Lower bounds from smaller clusters, for charges (−2, −1, −1, +3, +1) of masses (10, 3, 3, 1, 1) in a plane

Five point charges move in a continuous plane, with H = Σ pᵢ²/2mᵢ + Σᵢ<ⱼ qᵢqⱼ/rᵢⱼ and ħ = 1. Particles 1 to 5 have charges −2, −1, −1, +3, +1 and masses 10, 3, 3, 1, 1. E is the bottom of the spectrum, at zero total momentum, with identical particles symmetric in space. Labels such as 14 name groups of particles. Bound E by splitting H.

Bounds are rounded outwards (lower ones down, upper ones up). Gaps, and percentages of them, come from the printed numbers.

If H is split into pieces, E is at least the sum of their ground energies. An attraction −g/r with kinetic energy νk²/2, where the momentum k is conjugate to the separation, has the ground energy −2g²/ν. An isolated pair has ν = 1/mᵢ + 1/mⱼ:
attracting pairs | g | ν | energy alone
14 | 6 | 1.1 | −65.45
15 | 2 | 1.1 | −80/11
24, 34 | 3 | 4/3 | −13.5
25, 35 | 1 | 4/3 | −1.5

Drop the repulsions (12, 13, 23, 45) and divide each particle's kinetic energy equally among its attractions. Rounded down, the pairs get ν₁₄ = ν₁₅ = 0.3833; ν₂₄ = ν₂₅ = ν₃₄ = ν₃₅ = 0.5, so E ≥ −2[36/0.3833 + 4/0.3833 + 2 × 9/0.5 + 2 × 1/0.5] ≥ −288.72. Better, particle 1 gives all to 14; 2 gives all to 24; 3 gives all to 34; 4 gives 0.78 to 14, 0.11 to 24 and 0.11 to 34; 5 gives 0.5 to 15, 0.25 to 25 and 0.25 to 35. Then ν₁₄ = 0.88; ν₁₅ = 0.5; ν₂₄ = ν₃₄ = 0.4433; ν₂₅ = ν₃₅ = 0.25, and E ≥ −2[36/0.88 + 4/0.5 + 2 × 9/0.4433 + 2 × 1/0.25] ≥ −195.03.

At zero total momentum p₁ can be eliminated, and any combination Σcₙpₙ with cⱼ − cᵢ = 1 (and c₁ = 0) is conjugate to the separation of i and j. A semidefinite program picks
k₁₄ = 0.27p₂ + 0.27p₃ + p₄ + 0.15p₅, ν₁₄ = 0.946
k₁₅ = 0.1p₂ + 0.1p₃ + 0.04p₄ + p₅, ν₁₅ = 0.656
k₂₄ = −0.68p₂ − 0.03p₃ + 0.32p₄ − 0.12p₅, ν₂₄ = 0.713
k₂₅ = −0.26p₂ + 0.02p₃ − 0.02p₄ + 0.74p₅, ν₂₅ = 0.362
k₃₄ = −0.03p₂ − 0.68p₃ + 0.32p₄ − 0.12p₅, ν₃₄ = 0.713
k₃₅ = 0.02p₂ − 0.26p₃ − 0.02p₄ + 0.74p₅, ν₃₅ = 0.362
To three decimals, Σνk² is 0.43p₂² + 0.43p₃² + 1.093p₄² + 1.094p₅² + 0.202p₂·p₃ + 0.196p₂·p₄ + 0.201p₂·p₅ + 0.196p₃·p₄ + 0.201p₃·p₅ + 0.205p₄·p₅, and twice the kinetic energy is 0.433p₂² + 0.433p₃² + 1.1p₄² + 1.1p₅² + 0.2p₂·p₃ + 0.2p₂·p₄ + 0.2p₂·p₅ + 0.2p₃·p₄ + 0.2p₃·p₅ + 0.2p₄·p₅. Unrounded, the latter minus the former is positive semidefinite. So E ≥ −2[36/0.946 + 4/0.656 + 2 × 9/0.713 + 2 × 1/0.362] ≥ −149.85.

A triple can also keep part of a repulsion. Each takes a positive part of the kinetic form, which fixes its three ν (rounded here, with their shares of the isolated values; the rest of each is spent in triples that lack that pair). Its energy is at least inf (hφ)/φ for its Hamiltonian h and any φ > 0 (Barta). Here log φ is a polynomial of 255 terms in compactified distances, and Bernstein expansions verify the infimum. With optimized shares:
145: potential −1.38/r₁₄ − 2/r₁₅ + 2.13/r₄₅, with ν₁₄ = 0.2421 (22%), ν₁₅ = 0.5156 (47%), ν₄₅ = 0.4682 (23%). Its pair 14 alone would have −15.73, and the triple is above −15.983.
245 (and likewise 345): potential −0.27/r₂₄ − 0.55/r₂₅ + 0.435/r₄₅, with ν₂₄ = 0.1078 (8.1%), ν₂₅ = 0.3425 (26%), ν₄₅ = 0.0989 (4.9%). Its pair 25 alone would have −1.766, and the triple is above −1.797.
124 (and likewise 134): potential −2.31/r₁₄ − 2.25/r₂₄ + 2/r₁₂, with ν₁₄ = 0.4247 (39%), ν₂₄ = 0.7190 (54%), ν₁₂ = 0.1691 (39%). Its pair 14 alone would have −25.13, and the triple is above −27.243.
234: potential −0.48/r₂₄ − 0.48/r₃₄ + 0.63/r₂₃, with ν₂₄ = 0.1593 (12%), ν₃₄ = 0.1593 (12%), ν₂₃ = 0.0552 (8.3%). Its pair 24 alone would have −2.893, and the triple is above −2.933.
235: potential −0.45/r₂₅ − 0.45/r₃₅ + 0.37/r₂₃, with ν₂₅ = 0.3819 (29%), ν₃₅ = 0.3819 (29%), ν₂₃ = 0.0087 (1.3%). Its pair 25 alone would have −1.060, and the triple is above −1.586.
No attraction goes to 125 or 135. So E ≥ −15.983 − 2 × 1.797 − 2 × 27.243 − 2.933 − 1.586 ≥ −78.59.

From above, 300 correlated Gaussians give E ≤ −72.28, in ball arithmetic. Relative to that energy:
pieces | E ≥ | gap | seconds
pairs, equal shares | −288.72 | 299% | –
pairs, tuned shares | −195.03 | 170% | –
pairs, mixed momenta | −149.85 | 107% | 0.04
triples | −78.59 | 8.7% | 170
Thus −78.59 ≤ E ≤ −72.28, from the row for triples. Triples close 92% of the gap that pairs leave.

The rest is uncertified. The triples' own trial energies add up to −77.67, so up to about 15% of their gap comes from bounding them, and the rest from the splitting. With the repulsions dropped, the best triples would give about −142. In the Gaussian state the repulsion is 20.5 (12, 13), 2.97 (23) and 7.35 (45), or 40% of the pairs' gap of 77.57. Each triple's mean in that state exceeds its bound. The last column is the loss, relative to |E|, of the best splitting without that triple and its copies.
triple | mean | excess, over all copies | loss without it
145 | −14.848 | 1.135 | 10%
245 (×2) | −1.250 | 1.094 | 2.5%
124 (×2) | −26.009 | 2.468 | 49%
234 | −2.031 | 0.902 | 1.0%
235 | −0.888 | 0.698 | 0.66%

The relaxations' optimal ⟨1/r⟩, beside the Gaussian state's:
pairs | coupling | pairs' optimum | triples' optimum | Gaussians
12, 13 | +2 | dropped | 5.5 | 5.13
14 | −6 | 25.4 | 21 | 21.6
15 | −2 | 12.2 | 3.7 | 2.63
23 | +1 | dropped | 2.3 | 2.97
24, 34 | −3 | 16.8 | 7.5 | 5.81
25, 35 | −1 | 11.0 | 4.4 | 2.88
45 | +3 | dropped | 2.2 | 2.45